Lehmann's bounds on three ¹Σ⁺ levels of NeH⁹⁺ at R = 1.25 bohr

Two electrons move in the continuum around fixed nuclei: Ne and H are a distance R apart, where R = 1.25. In atomic units Ĥ = h₁ + h₂ + 1/r₁₂, with h = −∇²/2 − 10/r_Ne − 1/r_H. Energies omit the nuclear repulsion, 10/1.25 = 8. The point group is C∞v, of whose rotations about the z axis only multiples of 45° are used to sort the states. In the sector ¹Σ⁺ (totally symmetric), the levels are E₀ ≤ E₁ ≤ …, with each multiplet counted once. Enclose the lowest few together.

Energy bounds are rounded outwards (lower ones and ρ down, upper ones up), and certified gaps are rounded up. Heights above E₀ and their percentages come from the printed bounds.

The states of h below −5.3 are counted by the eigenvalues above 1 of its Birman–Schwinger kernel. Expanding that in 1300 Sturmians, with a bound on the rest, shows that eigenvalue number 15 is at most 0.887, so there are only 14: 6×σ + 3×π + δ. Gaussian orbitals |i⟩ approximate those, and 5×σ + 3×π + δ more, marked °, allow for correlation. Bounds on their residuals prove h ≥ Σ eᵢ|i⟩⟨i| − 5.3(1 − P), where P projects on all 27. These are the main ones used below, with their radius about the centre of charge, their mean inverse distance from each kind of centre (which shows where they sit) and their e:

orbital | √⟨r²⟩ | ⟨1/r_Ne⟩ | ⟨1/r_H⟩ | e
1σ | 0.207 | 10.00 | 0.80 | −50.806
2σ | 0.550 | 2.47 | 1.05 | −13.538
3σ | 0.666 | 2.51 | 0.64 | −13.138
4σ | 1.2 | 1.14 | 1.82 | −7.170
5σ | 1.2 | 1.13 | 0.70 | −6.237
6σ | 1.4 | 1.13 | 0.46 | −6.016
7σ° | 0.94 | 2.15 | 1.03 | −2.224

Without repulsion a configuration has its bare energy, the sum of its e. A state with an electron outside P is only known to lie above −50.806 − 5.3 = −56.106, a ceiling on every bound from these orbitals. Bazley's projection restores part of the repulsion: by Cauchy–Schwarz, 1/r₁₂ is at least the operator that is (Q r₁₂ Q)⁻¹ on a set Q of configurations and 0 elsewhere, so that replacement lowers every level.

Alone in Q, a configuration is lifted by 1/⟨r₁₂⟩, which is less than its true ⟨1/r₁₂⟩, while the others stay at their bare energies. The lowest few are:

sector | configuration | bare | ⟨r₁₂⟩ | bare + 1/⟨r₁₂⟩ | ⟨1/r₁₂⟩
¹Σ⁺ | (1σ)² | −50.806 − 50.806 = −101.612 | 0.2187 | −97.04 | 6.25
¹Σ⁺ | 1σ 2σ | −50.806 − 13.538 = −64.344 | 0.5632 | −62.57 | 2.45
¹Σ⁺ | 1σ 3σ | −50.806 − 13.138 = −63.944 | 0.5692 | −62.19 | 2.45
¹Σ⁺ | 1σ 4σ | −50.806 − 7.170 = −57.976 | 1.168 | −57.12 | 1.14
¹Σ⁺ | 1σ 5σ | −50.806 − 6.237 = −57.043 | 1.168 | −56.19 | 1.11
¹Σ⁺ | 1σ 6σ | −50.806 − 6.016 = −56.822 | 1.271 | −56.04 | 1.11
¹Σ⁺ | 1σ 7σ° | −50.806 − 2.224 = −53.030 | 0.8095 | −51.79 | 2.13

That projection supplies a ρ ≤ Eₙ. Take the lowest n Ritz functions ψ of K correlated Gaussians, with upper bounds λ and residuals r = (Ĥ − λ)ψ. If their matrix of (Ĥ − x)(Ĥ − ρ) has k negative eigenvalues, then at least k levels lie between x and ρ, so Eₙ₋ₖ > x. That is Lehmann's bound. Even with half its kinetic energy, h is certified to stay above −104. So with T the electrons' kinetic energy and any s > 0, Ĥ + c ≥ (T + s)/2 for c = 208 + s/2. Dividing the product by Ĥ + c gives a weighted bound, in which (ρ + c)μ takes the place of ‖r‖² when x is near λ, for a certified μ ≥ 2⟨r|(T + s)⁻¹|r⟩. For comparison, "one by one" estimates the gap from applying that to single functions from the top down, each taking as its ρ the better of the result for the level above and Bazley's bound on it.

¹Σ⁺ has 11·12/2 (σ⊗σ) + 6·7/2 (π⊗π) + 2·3/2 (δ⊗δ) = 90 configurations. With Q made from the lowest orbitals:

orbitals | size of Q | E₀ ≥ | E₁ ≥ | E₂ ≥ | E₃ ≥
1 | 1 | −97.041 | −64.344 | −63.944 | −57.976
2 | 3 | −96.978 | −63.944 | −62.539 | −57.976
4 | 4 | −96.969 | −63.944 | −62.532 | −57.976
5 | 7 | −96.895 | −62.556 | −62.091 | −57.976
8 | 13 | −96.884 | −62.507 | −62.074 | −57.072
14 | 28 | −96.853 | −62.468 | −62.001 | −57.071
19 | 56 | −96.657 | −62.303 | −61.825 | −56.950
27 | 90 | −95.935 | −62.134 | −61.663 | −56.911

Take n = 3, ρ = −56.92, s = 50 and c = 233. In brackets is each Ritz value's gap to its weighted lower bound, with both rounded outwards:

K | λ₀ | λ₁ | λ₂ | seconds
12 | −95.153 (4.929) | −61.463 (35.569) | −60.998 (31.939) | 0.9
24 | −95.468 (0.484) | −61.992 (5.965) | −61.516 (3.774) | 2.0
48 | −95.505 (0.022) | −62.048 (0.559) | −61.582 (0.415) | 4.2
96 | −95.5068 (0.0025) | −62.057 (0.045) | −61.588 (0.047) | 9.6
192 | −95.50700 (0.00025) | −62.0577 (0.0064) | −61.5889 (0.0092) | 27
384 | −95.507024 (0.000032) | −62.0578 (0.0012) | −61.5890 (0.0012) | 100

At K = 384, the certified gaps compare with the estimates from the matrix's diagonal alone:

level | ‖r‖²/(ρ − λ) | unweighted gap | μ(ρ + c)/(ρ − λ) | weighted gap | one by one
E₀ | 55.0/38.587024 ≈ 1.4 | 1.5 | 6.66×10⁻⁶·176.08/38.587024 ≈ 3.0×10⁻⁵ | 0.000032 | 3.4×10⁻⁵
E₁ | 63.1/5.1378 ≈ 12 | 13 | 3.16×10⁻⁵·176.08/5.1378 ≈ 0.0011 | 0.0012 | 0.012
E₂ | 60.7/4.6690 ≈ 13 | 13 | 2.73×10⁻⁵·176.08/4.6690 ≈ 0.0010 | 0.0012 | 0.0010

level | leading configurations (uncertified) | best enclosure | height above E₀
E₀ | (1σ)² over 99% | [−95.507056, −95.507024] | —
E₁ | 1σ 2σ 92%, 1σ 3σ 6% | [−62.0590, −62.0578] | [33.448024, 33.449256] (±0.0018%)
E₂ | 1σ 3σ 92%, 1σ 2σ 6% | [−61.5902, −61.5890] | [33.916824, 33.918056] (±0.0018%)